Moment hierarchy for the spin-1/2 Heisenberg model on the bilayer dice lattice, J = (1, 1, 1)

Spins 1/2 sit on the infinite bilayer dice lattice. Its 2D cell has six sites (A1, A2, B1 to B4), and B2(1,0) is B2 shifted by (1,0) cells. Each cell's 15 bonds form three symmetry classes:
class 1, J₁ = 1: A1–B2, A1–B2(1,0), A1–B2(0,1), A1–B3, A1–B3(−1,0), A1–B3(0,−1), A2–B1, A2–B1(1,0), A2–B1(0,1), A2–B4, A2–B4(−1,0), A2–B4(0,−1) (in a layer, making separate nets)
class 2, J₂ = 1: B1–B2, B3–B4 (rungs, making dimers)
class 3, J₃ = 1: A1–A2 (rungs, making dimers)
H = Σ J Sᵢ·Sⱼ counts each bond once, with ħ = 1. Bound the ground-state energy per site, e.

Bounds and proved ranges are rounded outwards (lower ends down, upper ends up), and a tiny safety margin can shift even round values. Gaps and percentages come from the printed numbers.

Let c₁, c₂, c₃ be the means of ⟨S·S⟩ over each class. Then e = 2c₁ + (1/3)c₂ + (1/6)c₃. Squares give a first bound. Their four-spin terms cancel by S×S = iS, and an unbonded pair is given its extreme S·S.
Let S be A1's spin, and L₁ the sum over B2, B2(1,0), B2(0,1), B3, B3(−1,0), B3(0,−1) and L₃ the spin of A2. For U = −4.3 S − 0.5 L₁ − 0.4 L₃ + iS×(L₁ + 0.7 L₃) and V = 2.2 + S·(L₁ + 0.7 L₃),
  0 ≤ U†·U + V² = 18.7075 + 15.3 S·L₁ + 11.49 S·L₃ + L₁² + 1.45 L₁·L₃ + 0.5275 L₃².
On average S·L₁ = 6c₁, S·L₃ = c₃, L₁² ≤ 12, L₁·L₃ ≤ 1.5 and L₃² = 0.75, so 91.8 c₁ + 11.49 c₃ ≥ −33.278125.
Let S be B1's spin, and L₁ the sum over A2, A2(−1,0), A2(0,−1) and L₂ the spin of B2. For U = −2.2 S − 0.3 L₁ − 0.5 L₂ + iS×(0.6 L₁ + L₂) and V = 1.1 + S·(0.6 L₁ + L₂),
  0 ≤ U†·U + V² = 4.84 + 4.56 S·L₁ + 6.8 S·L₂ + 0.36 L₁² + 1.2 L₁·L₂ + L₂².
On average S·L₁ = 3c₁, S·L₂ = c₂, L₁² ≤ 3.75, L₁·L₂ ≤ 0.75 and L₂² = 0.75, so 13.68 c₁ + 6.8 c₂ ≥ −7.84.
Multiplying by 0.01448 and 0.04902 and adding gives e ≥ −0.86619 + R, with the remainder R = 0.00015 c₁ − 0.000003 c₂ + 0.0003 c₃ (rounded away from zero). Since c₁ ≥ −3/4, c₂ ≤ 1/4 and c₃ ≥ −3/4, R ≥ −0.00034. So e ≥ −0.8666.

Any state bounds e from above. These repeat a unit along the given cell vectors, perhaps with commuting or disjoint gates on top, so that interval arithmetic can evaluate them on the infinite lattice.
optimized unit | repeated by | e ≤
six unentangled spins | (1,0) (0,1) | −0.625 + 10⁻⁶
six spins with 15 commuting gates exp(−iθSᶻSᶻ), one a bond, in local axes | (1,0) (0,1) | −0.7542
one 16-site and one 2-site cluster | (1,1) (1,−2) | −0.7216
one 16-site and one 8-site cluster joined by five 4-site and one 3-site gate | (2,−2) (1,1) | −0.7606

The matrix ⟨P†Q⟩ over any list of operators is positive semidefinite in every state. A ground state averaged over symmetries keeps its energy, so entries can be equated under translations and 24 point operations, and many vanish or coincide by spin symmetries and time reversal. Optimizing over the remaining entries, or moments, is a semidefinite program, whose dual certificate is verified in interval arithmetic. Lists are centred on A1 and B1, with 1 included, and reach is the sum of an operator's sites' distances from the centre, in bonds. For example, with A1, B2, A2 as sites 0 to 2, the matrix's real part, summed over components, includes
P \ Q | S₀ | S₁ | S₂ | iS₀×S₁ | iS₀×S₂
S₀ | 3/4 | c₁ | c₃ | −c₁ | −c₃
S₁ | c₁ | 3/4 | ⟨S₁·S₂⟩ | c₁ | 0
S₂ | c₃ | ⟨S₁·S₂⟩ | 3/4 | 0 | c₃
iS₀×S₁ | −c₁ | c₁ | 0 | 3/8 − (1/2)c₁ | (1/2)⟨S₁·S₂⟩
iS₀×S₂ | −c₃ | 0 | c₃ | (1/2)⟨S₁·S₂⟩ | 3/8 − (1/2)c₃

rung | operators added (how many at each centre) | moments | e ≥ | relative gap to −0.7606 | uncertified c₁, c₂, c₃ | seconds
1 | Sᵢ to reach 1 (8+5) | 8 | −1.8751 | 147% | −0.75, −0.75, −0.75 | <0.1
2 | Sᵢ to reach 4 (74+74) | 68 | −1.8751 | 147% | −0.75, −0.75, −0.75 | <0.1
3 | Sᵢ·Sⱼ on bonds to reach 3 (31+25) | 109 | −1.2049 | 58% | −0.48, −0.55, −0.41 | 0.1
4 | Sᵢ×Sⱼ on bonds to reach 5 (73+73) | 339 | −0.8162 | 7.3% | −0.32, −0.39, −0.29 | 0.6
5 | rank-2 SᵢSⱼ on bonds to reach 3 (31+25) | 339 | −0.8162 | 7.3% | −0.32, −0.39, −0.29 | 0.6
6 | products of spins two steps apart to reach 2 (99+63) | 879 | −0.7968 | 4.8% | −0.31, −0.42, −0.27 | 1
7 | three-spin products to reach 2 (84+24) | 1222 | −0.7952 | 4.5% | −0.31, −0.41, −0.28 | 2
8 | Sᵢ to reach 6 (164+164); Sᵢ·Sⱼ on bonds to reach 9 (229+232); Sᵢ×Sⱼ on bonds to reach 7 (145+136); rank-2 SᵢSⱼ on bonds to reach 7 (145+136); three-spin products to reach 4 (228+132) | 4422 | −0.7899 | 3.9% | −0.30, −0.41, −0.28 | 68
Rank 2 is the symmetric traceless part of the tensor product, and pairs two steps apart get all three products. Three-spin products live on connected triples, as Sᵢ(Sⱼ·Sₖ) and Sᵢ·(Sⱼ×Sₖ). The levels of a two-arm star require c₁ + c₂ ≥ −1, but rungs 1, 2 and 3 have −1.50, −1.50 and −1.03. Rung 4 has −0.71.

Starting from rung 7's −0.7952, each group of operators is either dropped or extended by one shell, and the extensions' gains were used to choose rung 8:
operators | e ≥ if dropped | next reach (how many) | moments | e ≥ if extended
Sᵢ | −0.8162 | 5 (116+113) | 1610 | −0.7942
Sᵢ·Sⱼ on bonds | −0.7953 | 5 (73+73) | 1422 | −0.7952
Sᵢ×Sⱼ on bonds | −0.8093 | 7 (145+136) | 1751 | −0.7935
rank-2 SᵢSⱼ on bonds | −0.7952 | 5 (73+73) | 1422 | −0.7952
products of spins two steps apart | −0.8035 | 4 (378+333) | 2750 | −0.7938
three-spin products | −0.7968 | 3 (180+108) | 1479 | −0.7932
Dropping Sᵢ costs most, 0.021 or 61% of that rung's gap. Of the extensions that were run, that of three-spin products gains most, 0.002 or 5.8% of that rung's gap. Adding Sᵢ·Sⱼ on bonds gained 0.6702 at first, but only 0.0001 of that is lost by dropping them now.

Rung 8 raises the −0.8666 worked out above to −0.7899, with a separate certificate that isn't printed. So −0.7899 ≤ e ≤ −0.7606, which is 0.1356 to 0.1649 below the unentangled state's −0.625. Quantum Monte Carlo on 864 sites at temperature 1/40 gives an uncertified −0.7743 ± 0.0001, 53% of the way from the lower bound to the upper. Minimizing and maximizing a mean under rung 7 and e ≤ −0.7606 bounds it too.
symmetry-averaged mean | rung 8, uncertified | best trial state | proved range
c₁ | −0.304 | −0.294 | −0.324 to −0.254
c₂ | −0.408 | −0.377 | −0.558 to −0.236
c₃ | −0.277 | −0.279 | −0.459 to −0.081
S·S on A1–B1 (2 steps) | 0.215 | not run | 0.137 to 0.245
S·S on A1–A1(1,0) (2 steps) | 0.199 | not run | 0.104 to 0.245
S·S on A1–B2(1,1) (3 steps) | −0.192 | not run | −0.285 to −0.062
S·S on A1–A2(1,0) (3 steps) | −0.188 | not run | not run
S·S on A1–B1(1,1) (4 steps) | 0.189 | not run | not run

At other values of J₃, rung 7 and a state with commuting gates, its repeating unit and angles chosen afresh for each row, give these bounds, beside the rung's uncertified means:
J₃ | e ≥ | e ≤ | relative gap | c₁ | c₂ | c₃ | S·S on A1–B1
0.25 | −0.7651 | −0.7247 | 5.6% | −0.31 | −0.40 | −0.21 | 0.21
0.5 | −0.7742 | −0.7338 | 5.5% | −0.31 | −0.41 | −0.23 | 0.21
0.75 | −0.7842 | −0.7436 | 5.5% | −0.31 | −0.41 | −0.25 | 0.21
1.25 | −0.8072 | −0.7656 | 5.4% | −0.30 | −0.42 | −0.30 | 0.22
1.5 | −0.8200 | −0.7778 | 5.4% | −0.30 | −0.42 | −0.32 | 0.22
2 | −0.8483 | −0.8046 | 5.4% | −0.29 | −0.43 | −0.36 | 0.22